Random isotopes in a harmonic ABAB chain: the zero-point energy

Atoms of mass 1 on the infinite ABAB chain (sites of two types alternate) have one displacement x each. An A site (1/2 of all) has 2 neighbours, and a B site has 2 neighbours. A bond costs ½K(x_i − x_j)², with K = 1, and each site has a tether ½x². Independently, with probability 1/4, each A atom has its mass multiplied by 1/2.
Bound the quantum ground-state energy per atom, e, with ħ = 1.

Bounds and ranges, including those in percent, are rounded outwards (lower ends down, upper ends up). Gaps and other percentages come from the printed bounds.

Let ξ = 1 or 2 be the factor on an A atom's inverse mass, so that ξ_k = ⟨ξᵏ⟩ = 5/4, 7/4, 11/4, 19/4. With D the force-constant matrix in mass-weighted coordinates, e = ½ tr √D per atom. This is 0.8388049 to 0.8388050 if every ξ = 1, and 1.0135185 to 1.0135186 if every ξ = 2. It is jointly concave in the ξ's and, as a trace norm, jointly convex in their square roots. By Jensen's inequality, the uniform crystal with ξ = 5/4 gives e ≤ 0.888401, and that with ξ = 1.217 ≤ ⟨√ξ⟩² gives e ≥ 0.882148. With Φ the force constants, D has the spectrum of D′ = √Φ M⁻¹ √Φ, which is linear in the ξ's. Raising one ξ lowers D′^(−1/2), and with it the slope of e in any other, so e is also concave in the probability. Two pure domains thus give e ≥ 3/4 × 0.8388049 + 1/4 × 1.0135185 ≥ 0.882483.

At most μ₀ = 1 mode per atom can have ω > 0. The moments μ_k = tr Dᵏ per atom are sums over closed walks on the atoms. Staying has the weight 3/m on A and 3/m on B, and stepping along a bond −K/m. Using one A atom j times brings a factor ξ_j:
μ₁ = 3/2 + (3/2)ξ₁ = 27/8
μ₂ = 9/2 + 2ξ₁ + (9/2)ξ₂ = 119/8
μ₃ = 27/2 + 9ξ₁ + 9ξ₂ + (27/2)ξ₃ = 621/8
μ₄ = 81/2 + 36ξ₁ + 40ξ₂ + 2ξ₁² + 36ξ₃ + (81/2)ξ₄ = 450

Now 2e sums ω over the modes, and μ_k sums ω²ᵏ. By Hölder's inequality, e ≤ ½√(μ₀μ₁) ≤ 0.9186 and e ≥ ½√(μ₁³/μ₂) ≥ 0.8038. Polynomials that are nonnegative for ω ≥ 0 and have no odd power beyond ω, summed over the modes, do better:
(ω − 1.5)²(ω − 2.5)²(ω² + 8ω + 19.75) = ω⁶ − 20.75ω⁴ + 238.1875ω² − 480ω + 277.734375 ≥ 0, so 960e ≤ 277.734375μ₀ + 238.1875μ₁ − 20.75μ₂ + μ₃, or e ≤ 0.8861.
ω(ω − 1.5)²(ω − 2.5)²(316ω³ + 2528ω² + 7201ω + 7680) = 316ω⁸ − 5597ω⁶ + 36387.25ω⁴ − 129135.9375ω² + 108000ω ≥ 0, so 216000e ≥ 129135.9375μ₁ − 36387.25μ₂ + 5597μ₃ − 316μ₄, or e ≥ 0.8650.

Such polynomials with n double roots need the moments up to μ_2n, and the best roots are Gauss nodes. The moments are exact, from an expansion in the fluctuations of ξ with the listed number of terms.
n | μ_2n/μ_(2n−1) | terms | e ≥ | e ≤ | gap/upper bound | seconds from n − 1 to n
2 | 5.80 | 46 | 0.8662 | 0.8858 | 2.2% | 0.001
3 | 6.50 | 99 | 0.88006 | 0.88279 | 0.31% | 0.002
4 | 6.84 | 185 | 0.88200 | 0.88253 | 0.060% | 0.002
5 | 7.01 | 316 | 0.882385 | 0.882494 | 0.012% | 0.002
6 | 7.09 | 514 | 0.882469 | 0.882488 | 0.0022% | 0.002
7 | 7.14 | 832 | 0.882483 | 0.882488 | 0.00057% | 0.003
In all, 0.882483 ≤ e ≤ 0.882488.

The random mixture lies at most 0.00054% above two pure domains. At other probabilities, with n = 15:
probability | μ₁ | μ₂ | e ≥ | e ≤ | excess over domains
0.1 | 3.15 | 12.55 | 0.856278 | 0.856279 | 0.0001% to 0.0004%
0.5 | 3.75 | 18.75 | 0.926166 | 0.926167 | 0.0004% to 0.0006%
0.75 | 4.125 | 22.625 | 0.969843 | 0.969844 | 0.0002% to 0.0005%
0.9 | 4.35 | 24.95 | 0.996048 | 0.996049 | 0.00007% to 0.00019%